A parabolic quantum dot with Dresselhaus coupling in a magnetic field

An electron in the continuum plane has H = ½π² + ½r² + 0.75(σ_xπ_x − σ_yπ_y), with π = p + 0.75(−y, x) for a field B = 1.5, Pauli matrices σ and ħ = m = e = 1. Enclose E, the second level with J = L_z − σ_z/2 = 3/2.

Bounds, including intermediate ones, are rounded outwards (lower ones down, upper ones up). Relative gaps and percentages come from the printed numbers.

The Fock–Darwin frequencies are Ω = √(1 + 0.5625) = 1.25 and Ω ± B/2 = 2 and 0.5. With n₊ and n₋ circular quanta, L_z = n₊ − n₋ and the energy is 1.25 + 2n₊ + ½n₋. The coupling raises n₊ while turning ↓ to ↑, with the squared element (0.75·2)²(n₊ + 1)/1.25 = 1.8(n₊ + 1), and raises n₋ while turning ↑ to ↓, with 0.1125(n₋ + 1). The sector is a chain with energies aᵢ and bonds bᵢ from i to i + 1:
i | n₊, n₋, spin | aᵢ | bᵢ²
0 | 1, 0, ↓ | 3.25 | 3.6
1 | 2, 0, ↑ | 5.25 | 0.1125
2 | 2, 1, ↓ | 5.75 | 5.4
3 | 3, 1, ↑ | 7.75 | 0.225
4 | 3, 2, ↓ | 8.25 | 7.2
5 | 4, 2, ↑ | 10.25 | 0.3375
6 | 4, 3, ↓ | 10.75 | 9
7 | 5, 3, ↑ | 12.75 | 0.45
8 | 5, 4, ↓ | 13.25 | 10.8
9 | 6, 4, ↑ | 15.25 | 0.5625

Cutting the chain gives upper bounds. For lower bounds, Cauchy–Schwarz trades each bond b of the tail for shifts −w and −b²/w of its two sites. If the tail then stays above ε, there are at most as many levels below ε as negative pivots dᵢ = aᵢ − ε − bᵢ²/dᵢ₊₁.

Keep 4 sites, with w alternating between 0.085 and 1.3 from b₃ on. Site 4 becomes 8.25 − 1.3 − 0.225/0.085 ≥ 4.302, and site 5 becomes 10.25 − 0.085 − 7.2/1.3 ≥ 4.626. Every two sites these rise by 1.2 and 1.1. At ε = 4.178:
  d₃ = 3.572 − 0.085 ≈ 3.487
  d₂ = 1.572 − 5.4/3.487 ≈ 0.02339
  d₁ = 1.072 − 0.1125/0.02339 ≈ −3.738
  d₀ = −0.928 + 3.6/3.738 ≈ 0.035
With one negative pivot, E ≥ 4.178. The plain cut at ε = 4.204 has
  d₃ = 3.546
  d₂ = 1.546 − 5.4/3.546 ≈ 0.023157
  d₁ = 1.046 − 0.1125/0.023157 ≈ −3.812
  d₀ = −0.954 + 3.6/3.812 ≈ −0.0096
With two negative pivots, E ≤ 4.204.

Keep 8 sites, with w alternating between 0.056 and 0.99 from b₇ on. Site 8 becomes 13.25 − 0.99 − 0.45/0.056 ≥ 4.22428571, and site 9 becomes 15.25 − 0.056 − 10.8/0.99 ≥ 4.28490909. Every two sites these rise by 0.49 and 0.68. At ε = 4.18046223:
  d₇ = 8.56953777 − 0.056 ≈ 8.5135
  d₆ = 6.56953777 − 9/8.5135 ≈ 5.5124
  d₅ = 6.06953777 − 0.3375/5.5124 ≈ 6.008312
  d₄ = 4.06953777 − 7.2/6.008312 ≈ 2.8711979
  d₃ = 3.56953777 − 0.225/2.8711979 ≈ 3.491173266
  d₂ = 1.56953777 − 5.4/3.491173266 ≈ 0.022779821
  d₁ = 1.06953777 − 0.1125/0.022779821 ≈ −3.8690436
  d₀ = −0.93046223 + 3.6/3.8690436 ≈ 0.00000027
With one negative pivot, E ≥ 4.18046223. The plain cut at ε = 4.18046236 has
  d₇ = 8.56953764
  d₆ = 6.56953764 − 9/8.56953764 ≈ 5.51930595
  d₅ = 6.06953764 − 0.3375/5.51930595 ≈ 6.008388647
  d₄ = 4.06953764 − 7.2/6.008388647 ≈ 2.871213027
  d₃ = 3.56953764 − 0.225/2.871213027 ≈ 3.49117354863
  d₂ = 1.56953764 − 5.4/3.49117354863 ≈ 0.02277981637
  d₁ = 1.06953764 − 0.1125/0.02277981637 ≈ −3.86904475
  d₀ = −0.93046236 + 3.6/3.86904475 ≈ −0.00000013
With two negative pivots, E ≤ 4.18046236.

In exact arithmetic, with gaps relative to the oscillator energy 1.25:
sites | first w | lower | upper | relative gap | seconds
2 | 0.46 | 3.9 | 6.4 | 2.0 | 0.03
3 | 1.6 | 4.1 | 5.7 | 1.3 | 0.04
4 | 0.085 | 4.178 | 4.204 | 0.021 | 0.04
5 | 1.2 | 4.1804 | 4.1874 | 0.0056 | 0.04
6 | 0.062 | 4.180460 | 4.180561 | 8.1e-5 | 0.04
8 | 0.056 | 4.18046223 | 4.18046236 | 1.0e-7 | 0.05
10 | 0.053 | 4.18046223436 | 4.18046223444 | 6.4e-11 | 0.05

The eigenstate's weights on sites 0 to 7 are about 0.0129, 0.0031, 0.6750, 0.2991, 0.0082, 0.0016, 1.8e-5 and 2.2e-6 (uncertified). They give ⟨σ_z⟩ ≈ −0.392. Second-order perturbation theory from site 1 gives 5.25 + 3.6/2 − 0.1125/0.5 ≈ 6.825, which is above the best upper bound by 212% of 1.25.

The lowest level at six values of J:
J | without the coupling | lower | upper
3/2 | 3.25 | 2.09401 | 2.09402
1/2 | 1.25 | 0.56746 | 0.56747
−1/2 | 1.25 | 0.83950 | 0.83951
−3/2 | 1.75 | 1.21374 | 1.21375
−5/2 | 2.25 | 1.61516 | 1.61517
−7/2 | 2.75 | 2.03112 | 2.03113
Of these, J = 1/2 is the lowest.